Ising tree of seven spins with a uniform cavity mode

With Pauli matrices X, Y, Z, and no cut-off on the quanta, whose energy is the unit,
H = h + a†a + gV(a + a†), g = 0.3,
h = 0.5(X₁ + X₂ + X₃ + X₄ + X₅ + X₆ + X₇) + Z₁Z₂ + Z₂Z₃ + Z₂Z₆ + Z₂Z₇ + Z₃Z₄ + Z₄Z₅,
V = Z₁ + Z₂ + Z₃ + Z₄ + Z₅ + Z₆ + Z₇.
Enclose the lowest energy E.

Bounds are rounded outwards (lower ones down, upper ones up). Gaps come from the printed numbers.

h has the lowest level −6.650. With |A|² = A†A, dropping |a + gV|² leaves h − 0.09V² ≥ −7.374, where
V² = 7 + 2(Z₁Z₂ + Z₁Z₃ + Z₁Z₄ + Z₁Z₅ + Z₁Z₆ + Z₁Z₇ + Z₂Z₃ + Z₂Z₄ + Z₂Z₅ + Z₂Z₆ + Z₂Z₇ + Z₃Z₄ + Z₃Z₅ + Z₃Z₆ + Z₃Z₇ + Z₄Z₅ + Z₄Z₆ + Z₄Z₇ + Z₅Z₆ + Z₅Z₇ + Z₆Z₇).
The bound ignores the commutators
C = [h, V] = −i(Y₁ + Y₂ + Y₃ + Y₄ + Y₅ + Y₆ + Y₇),
D = [V, C] = −2(X₁ + X₂ + X₃ + X₄ + X₅ + X₆ + X₇),
C†C = 7 + 2(Y₁Y₂ + Y₁Y₃ + Y₁Y₄ + Y₁Y₅ + Y₁Y₆ + Y₁Y₇ + Y₂Y₃ + Y₂Y₄ + Y₂Y₅ + Y₂Y₆ + Y₂Y₇ + Y₃Y₄ + Y₃Y₅ + Y₃Y₆ + Y₃Y₇ + Y₄Y₅ + Y₄Y₆ + Y₄Y₇ + Y₅Y₆ + Y₅Y₇ + Y₆Y₇).

Eigenstates have ⟨[H, Va]⟩ = ⟨(C − V)a − gV²⟩ = 0. Adding cg times this and its adjoint turns the square into |a + g(1 − c)V − gcC|², and leaves h − g²[(1 + c²)V² − c(1 − c)D + c²C†C]. Its lowest level, a lower bound on E for any c, is at least −7.363 at c = 0.03, −7.358 at 0.05, −7.352 at 0.1, −7.355 at 0.15 and −7.367 at 0.2 (near the best of eleven values tried, 70 ms in all). For c = 0.1 the operator is
h − 0.0909V² + 0.0081D − 0.0009C†C = −0.6426 + 0.4838(X₁ + X₂ + X₃ + X₄ + X₅ + X₆ + X₇) − 0.0018(Y₁Y₂ + Y₁Y₃ + Y₁Y₄ + Y₁Y₅ + Y₁Y₆ + Y₁Y₇ + Y₂Y₃ + Y₂Y₄ + Y₂Y₅ + Y₂Y₆ + Y₂Y₇ + Y₃Y₄ + Y₃Y₅ + Y₃Y₆ + Y₃Y₇ + Y₄Y₅ + Y₄Y₆ + Y₄Y₇ + Y₅Y₆ + Y₅Y₇ + Y₆Y₇) + 0.8182(Z₁Z₂ + Z₂Z₃ + Z₂Z₆ + Z₂Z₇ + Z₃Z₄ + Z₄Z₅) − 0.1818(Z₁Z₃ + Z₁Z₄ + Z₁Z₅ + Z₁Z₆ + Z₁Z₇ + Z₂Z₄ + Z₂Z₅ + Z₃Z₅ + Z₃Z₆ + Z₃Z₇ + Z₄Z₆ + Z₄Z₇ + Z₅Z₆ + Z₅Z₇ + Z₆Z₇).

The adiabatic bound works with the coordinate q = (a + a†)/2 instead. The zero-point energy of an oscillator of frequency κ gives a†a ≥ (1 − κ²)q² − (1 − κ)/2, and what is left can be minimized at each q. The lowest level of h + 0.6qV is concave in q, so it lies above its chords, and its slope is at most 4.2 in size. At q = 0, ±0.4, …, ±2.8 it is at least −6.65, −7.282, −7.948, −8.637, −9.343, −10.069, −10.822, −11.621. With κ = 0.3 the worst piece is −6.57 − 1.7225q + 0.91q² − 0.35, at q ≈ 0.946, so E ≥ −7.736. A finer and wider grid gives −7.733 at κ = 0.3, and a coherent state at q = 0.9 gives E ≤ −7.308.

Ritz gives −7.092 with 1 quantum, −7.251 with 2, −7.3203 with 4 and −7.3245675 with 8. From below, E ≥ x if every 128×128 pivot Fₙ = h + n − x − (n + 1)g²VFₙ₊₁⁻¹V is positive, where a completed square shows Fₙ ≥ n/2 for large n. With that and Ritz at 28 quanta, E is in [−7.3245697, −7.3245696] (0.5 s). Relative to the shift from h's level (≈ 0.675) the gaps are 7.3% (square), 4.1% (commutator) and 61% (adiabatic).

uncertified means | h | V² | D | C†C
lowest level at c = 0 | −6.60 | 8.55 | 4.59 | 7.21
at c = 0.1 | −6.60 | 8.59 | 4.43 | 7.22
Ritz state, with ⟨a†a⟩ ≈ 0.72 | −6.58 | 8.61 | 4.17 | 7.41

As g varies, with the lower bounds on the left:
g | square | commutator (c) | adiabatic (κ) | E | coherent state
0.075 | −6.693 | −6.691 (0.15) | −6.851 (0.8) | [−6.689, −6.688] | −6.682
0.15 | −6.823 | −6.816 (0.1) | −7.089 (0.6) | [−6.807, −6.806] | −6.798
0.225 | −7.046 | −7.033 (0.1) | −7.377 (0.45) | [−7.015, −7.014] | −7.003
0.3 | −7.374 | −7.352 (0.1) | −7.733 (0.3) | [−7.325, −7.324] | −7.308
0.45 | −8.464 | −8.417 (0.1) | −8.765 (0.1) | [−8.340, −8.339] | −8.293
0.6 | −12.189 | −12.164 (0.03) | −12.467 (0) | [−12.018, −12.017] | −11.958